Sum-rule bounds on the π polarizability of [OCHCHO]⁻

C₂H₂O₂⁻ is the planar all-trans zigzag O–CH–CH–O, numbered 1 to 4 in that order. Its chain bonds lie in the yz plane at ±30° to +y, with the even atoms towards +z, and all its angles are 120°. Its bonds, and their symmetric copies, are O1–C2 = 1.27, C2–C3 = 1.43 and C–H = 1.09 Å. Ĥ is the Coulomb Hamiltonian of 5 π electrons (26 more are frozen) in 4 orbitals: π₁² π₂² π₃¹ of Hartree–Fock (ROHF) in cc-pVDZ, and the virtual π combination closest to the STO-3G space. Its rounded integrals define a finite-basis problem, not the continuum one. Energies are in Eh, with totals counted from E(ROHF) = −226.592 Eh. The spin-averaged Fock levels are π₁ −0.311, π₂ −0.237 (40% each on O1 and O4), π₃ 0.146 and π₄ 0.558 (40% each on C2 and C3). Percentages are uncertified weights of orbitals on atoms and, below, of vectors in excitations i → a of the ROHF determinant (only the largest are listed).

ψ is the lowest of 10 ²Au states (in C₂h). An excited state n, at ω above it, has strength s = |⟨n|Y|ψ⟩|², where Y sums the electrons' coordinates. Bound α_yy = 2Σs/ω, and likewise α_zz, in atomic units, from the sums m_k = Σsωᵏ, which are expectation values in ψ, and a sharp floor under ω. Bounds are rounded outwards. Widths are taken from the printed bounds; other table entries, intermediate steps and diagnostics use unrounded values.

Y takes ψ into 10 excited ²Bg states, as 48% π₂ → π₃, 42% π₃ → π₄ and 4.4% π₁ → π₄. The lowest (68% π₂ → π₃) has ω ≥ Δ = 0.196. Both ψ and Δ come from an untimed diagonalization, and are then verified. The sums are m₀ = 4.89085, m₁ = 1.31170, m₂ = 0.374519 and m₃ = 0.122504. Putting every ω at Δ gives Unsöld's α_yy ≤ 2m₀/Δ = 9.7817/0.196 ≈ 50.0. The mean is a₁ = m₁/m₀ = 0.26819, so by convexity α_yy ≥ 9.7817/0.26819 ≈ 36.4. With the variance b₁² = m₂/m₀ − a₁² ≈ 0.004648, the worst case is a 2×2 matrix with elements a₁, b₁ and a* that has one level at Δ. That needs a* = 0.196 + 0.004648/(0.26819 − 0.196) ≈ 0.2604, so α_yy ≤ 9.7817/(0.26819 − 0.004648/0.2604) ≈ 39.1. From m₃ the true element is a₂ ≈ 0.7023, and 9.7817/(0.26819 − 0.004648/0.7023) ≈ 37.39 is a lower bound again. In general the sums through m_2k fix k Lanczos steps, and α_yy = 2m₀/(a₁ − b₁²/(a₂ − b₂²/…)). As the derivatives of 1/ω alternate in sign, this is too low when cut off after a_k (Gauss), and too high when closed by the a* that puts a pole at Δ (Radau):
k | a_k | b_k | a* | α_yy ≥ | ≤ | width/middle
1 | 0.2682 | 0.06817 | 0.2604 | 36.4 | 39.1 | 7.2%
2 | 0.7023 | 0.2522 | 0.3399 | 37.39 | 37.75 | 0.96%
3 | 0.7889 | 0.3173 | 0.4202 | 37.518 | 37.583 | 0.17%
4 | 0.6108 | 0.3833 | 0.9664 | 37.556 | 37.575 | 0.051%
5 | 1.129 | 0.3102 | 0.7872 | 37.5711 | 37.5738 | 0.0072%

The 5 steps take 0.1 ms. At k = 2, Gauss puts the rounded strengths 4.778 at 0.258 and 0.112 at 0.713, and Radau 0.879 at 0.196, 3.957 at 0.276 and 0.055 at 0.838. The uncertified spectrum's main lines are 0.343 at 0.197 (68% π₂ → π₃), 4.40 at 0.262 (69% π₃ → π₄) and 0.106 at 0.549 (71% π₁ → π₄). Radau's pole at Δ gives 24% of its bound, and the real level 9.3% of α_yy. The upper side has 49% of the unrounded slack. The oscillator strengths sum to 2m₁ = 2.62, against 5 active electrons.

Z takes ψ into 10 excited ²Bg states, as 61% π₁ → π₄, 26% π₂ → π₃ and 11% π₃ → π₄. The lowest (68% π₂ → π₃) has ω ≥ Δ = 0.196. Here m₀ = 0.9871, so α_zz ≤ 1.974/0.196 ≈ 10.1, and then:
k | a_k | b_k | a* | α_zz ≥ | ≤ | width/middle
1 | 0.4638 | 0.1943 | 0.3370 | 4.25 | 5.62 | 28%
2 | 0.4745 | 0.2964 | 0.8345 | 5.13 | 5.46 | 6.2%
3 | 0.8773 | 0.1812 | 0.9627 | 5.438 | 5.456 | 0.33%
4 | 1.193 | 0.2868 | 0.5538 | 5.4517 | 5.4538 | 0.039%

By each table's last row, the difference α_yy − α_zz lies in [32.1173, 32.1221], and its sign is settled at k = 1. At a frequency ν < 0.196, 2/ω becomes 1/(ω − ν) + 1/(ω + ν). At k = 5, the ν² coefficient of α_yy lies in [580.33, 581.31], and α_yy(ν) in:
ν | k = 1 | k = 2 | k = 5
0.059 | [38.3, 42.0] | [39.44, 40.01] | [39.7121, 39.7197]
0.12 | [45.6, 55.6] | [47.6, 49.8] | [48.516, 48.593]
0.18 | [66.3, 172.3] | [72.7, 107.2] | [80.4, 86.2]

Changing O1–C2 from 1.27 Å, with new orbitals:
O1–C2 | Δ | m₀ | a₁ | b₁ | α_yy at k = 1 | at k = 5
1.10 Å | 0.256 | 3.898 | 0.3529 | 0.103 | [22.0, 24.1] | [23.1812, 23.1826]
1.40 Å | 0.148 | 5.849 | 0.2138 | 0.0692 | [54.7, 61.0] | [58.5479, 58.5552]
1.50 Å | 0.117 | 6.741 | 0.1773 | 0.0780 | [76.0, 90.3] | [86.474, 86.498]

So α_yy rises at each step from 1.10 Å to 1.50 Å.